Spin conditions in density-matrix bounds: CrC, (8e, 9o)

The bond length is set to 1.57 Å. H is the Coulomb Hamiltonian of 8 electrons in the 9 natural orbitals of a CASSCF/cc-pVTZ solution, averaged equally over ³A₂ and ⁵A₂, with 11 inner orbitals (7 a₁, 2 b₁, 2 b₂) kept full. This finite model is defined by its integrals in double precision, and its lower bounds say nothing about the continuum.

Orbitals (C2v labels; main atomic weights):
1 (b₁), 2 (b₂): π; Cr 3d 53%, C 2p 46%
3 (a₁): σ; Cr 3d 56%, C 2p 40%
4 (a₁): σ on Cr; Cr 4s 79%
5 (a₂), 6 (a₁): Cr 3dδ
7 (b₁), 8 (b₂): π*; C 2p 52%, Cr 3d 45%
9 (a₁): σ*; C 2p 53%, Cr 3d 31%

The determinant Φ with occupations |222110000⟩ and unpaired spins up lies at −1080.8218 hartree. E is H's lowest triplet eigenvalue, in millihartree (mEh) from there, and −E will be called the correlation energy. How much does each way of imposing the spin tighten the lower bound, and can the bounds order the triplet and the quintet of this H?

Energy bounds are rounded outwards (lower ones down, upper ones up). The gaps and percentages that follow come from the printed numbers.

⟨H⟩ is linear in the one- and two-electron density matrices (the moments), so its minimum under conditions that every state obeys is a lower bound, here certified in interval arithmetic. The minimizing moments are called the optimum. With annihilators a, occupations n = a†a and their total N, ⟨B†B⟩ ≥ 0 for any linear combination B of monomials aa (D), a†a† (Q) or a†a (G). For aaa (T1) or a†aa (T2), the three-electron terms cancel in ⟨B†B + BB†⟩ ≥ 0. T2′ is ⟨B†B + CC†⟩ ≥ 0, where C is of type a†aa and B adds single annihilators to it.

Full CI (1,904 ³A₂ functions) gives a state Ψ with the leading weights |222110000⟩ 0.770, |022110200⟩ 0.025, |202110020⟩ 0.025, |112110110⟩ 0.024, |121110101⟩ 0.020, |211110011⟩ 0.020 and occupations 1.834, 1.834, 1.868, 1.004, 1.002, 0.019, 0.161, 0.161, 0.117. Another triplet lies only about 2.2 mEh higher, so an optimum may resemble a mixture of states more than Ψ. Ψ proves E ≤ −276.93 and is numerically exact, so a lower bound's gap to that is its own slack. The lowest singlet (¹A₂, led by |222110000⟩ 0.763, |022110200⟩ 0.025) is at most −260.4, the lowest quintet (⁵A₂, led by |221111000⟩ 0.789, |121111100⟩ 0.031) is at most −259.95 and the lowest septet (⁷A₂, led by |211111010⟩ 0.429, |121111100⟩ 0.429) is at most −155.9.

With only ⟨X(N − 8)⟩ = 0, for X = 1 or a†a, every spin is admitted. ⟨X(S_z − 1)⟩ = 0 admits every S ≥ 1. ⟨S²⟩ = 2 on spin-averaged moments admits mixtures, such as 2/3 singlet and 1/3 quintet (2/3×0 + 1/3×6 = 2). Those trial states give 2/3×(−260.4) + 1/3×(−259.95) ≈ −260.3, which is above E, so this mixture does no harm. One can also fix ⟨S²⟩ together with any S_z of the triplet. In the top component, S_z = 1, which is Ψ's and has 5 ↑ and 3 ↓ electrons, ⟨S₋S₊⟩ = 2 − 1×2 = 0, so ⟨XS₊⟩ = 0 as well.

Lower bounds on E, with gaps over the correlation energy (– was not run):
imposed | moments | DQG | DQG+T1 | DQG+T1+T2′ | seconds | ⟨S²⟩ at DQG
no spin | 498 | −338.2 (22%) | −324.6 (17%) | −289.38 (4.5%) | 0.5/1.2/8.0 | 3.53
S², averaged | 498 | −334.7 (21%) | −323.3 (17%) | −285.77 (3.2%) | 0.5/1.2/8.3 | 2.00
S_z = 1 alone | 1,279 | −329.2 (19%) | −311.2 (12%) | – | 2.7/5.8 | 4.20
S², S_z = 0 | 1,279 | −332.9 (20%) | −319.0 (15%) | – | 2.5/5.4 | 2.00
S², S_z = 1, S₊ | 1,279 | −316.5 (14%) | −302.4 (9.2%) | −282.53 (2.0%) | 2.7/5.2/45 | 2.00

The top component closes 32% of the averaged DQG gap.

With S_z = 1 alone, the DQG optimum breaks ⟨XS₊⟩ = 0 for X = a†₆↓a₆↑.
term of XS₊ | Ψ | that optimum
a†₁↑a†₆↓a₆↑a₁↓ | −0.001 | 0.035
a†₂↑a†₆↓a₆↑a₂↓ | −0.001 | 0.035
a†₃↑a†₆↓a₆↑a₃↓ | −0.001 | 0.065
a†₄↑a†₆↓a₆↑a₄↓ | 0.000 | 0.098
a†₅↑a†₆↓a₆↑a₅↓ | 0.000 | 0.097
n₆↓ − n₆↑n₆↓ | 0.003 | 0.159
a†₆↓a†₇↑a₇↓a₆↑ | 0.000 | 0.004
a†₆↓a†₈↑a₈↓a₆↑ | 0.000 | 0.004
a†₆↓a†₉↑a₉↓a₆↑ | 0.000 | −0.007
sum | 0.000 | 0.490

Even in the top component, the DQG optimum violates T1, for example on orbitals 5, 6 [Cr 3dδ]. For B = a₆↑a₅↓a₅↑ (braces are anticommutators), {B†, B} = n₅↑n₅↓n₆↑ + (1−n₅↑)(1−n₅↓)(1−n₆↑) = 1 − n₅↑ − n₅↓ − n₆↑ + n₅↑n₅↓ + n₅↑n₆↑ + n₅↓n₆↑ has the mean 0.001 in Ψ, but −0.044 in that optimum. Alone, this inequality gives E ≥ −315.8, closing 1.8% of the gap.

There too, the DQG optimum violates T2, for example on orbitals 3 [σ], 5 [Cr 3dδ] and 9 [σ*]. For B = a†₅↓a₉↑a₃↑, {B†, B} = n₃↑(1−n₅↓)n₉↑ + (1−n₃↑)n₅↓(1−n₉↑) = n₅↓ − n₃↑n₅↓ + n₃↑n₉↑ − n₅↓n₉↑ has the mean 0.005 in Ψ, but −0.015 in that optimum. Alone, this inequality gains next to nothing.

With averaged moments, the DQG optimum violates T1, for example on orbitals 1 [π] and 4 [σ on Cr]. For B = a₄↓a₄↑a₁↑, {B†, B} = n₁↑n₄↑n₄↓ + (1−n₁↑)(1−n₄↑)(1−n₄↓) = 1 − n₁↑ − n₄↑ − n₄↓ + n₁↑n₄↑ + n₁↑n₄↓ + n₄↑n₄↓ has the mean 0.004 in the averaged Ψ, but −0.019 in that optimum.

The quintet is bounded with averaged moments and ⟨S²⟩ = 6. With the top component's bounds and the two trial energies, that encloses its height above the triplet.
conditions | quintet ≥ | at least | at most
DQG | −330.6 | −330.6 − (−276.93) = −53.67 | −259.95 − (−316.5) = 56.55
DQG+T1 | −304.4 | −304.4 − (−276.93) = −27.47 | −259.95 − (−302.4) = 42.45
DQG+T1+T2′ | −279.55 | −279.55 − (−276.93) = −2.62 | −259.95 − (−282.53) = 22.58
No rung decides the order.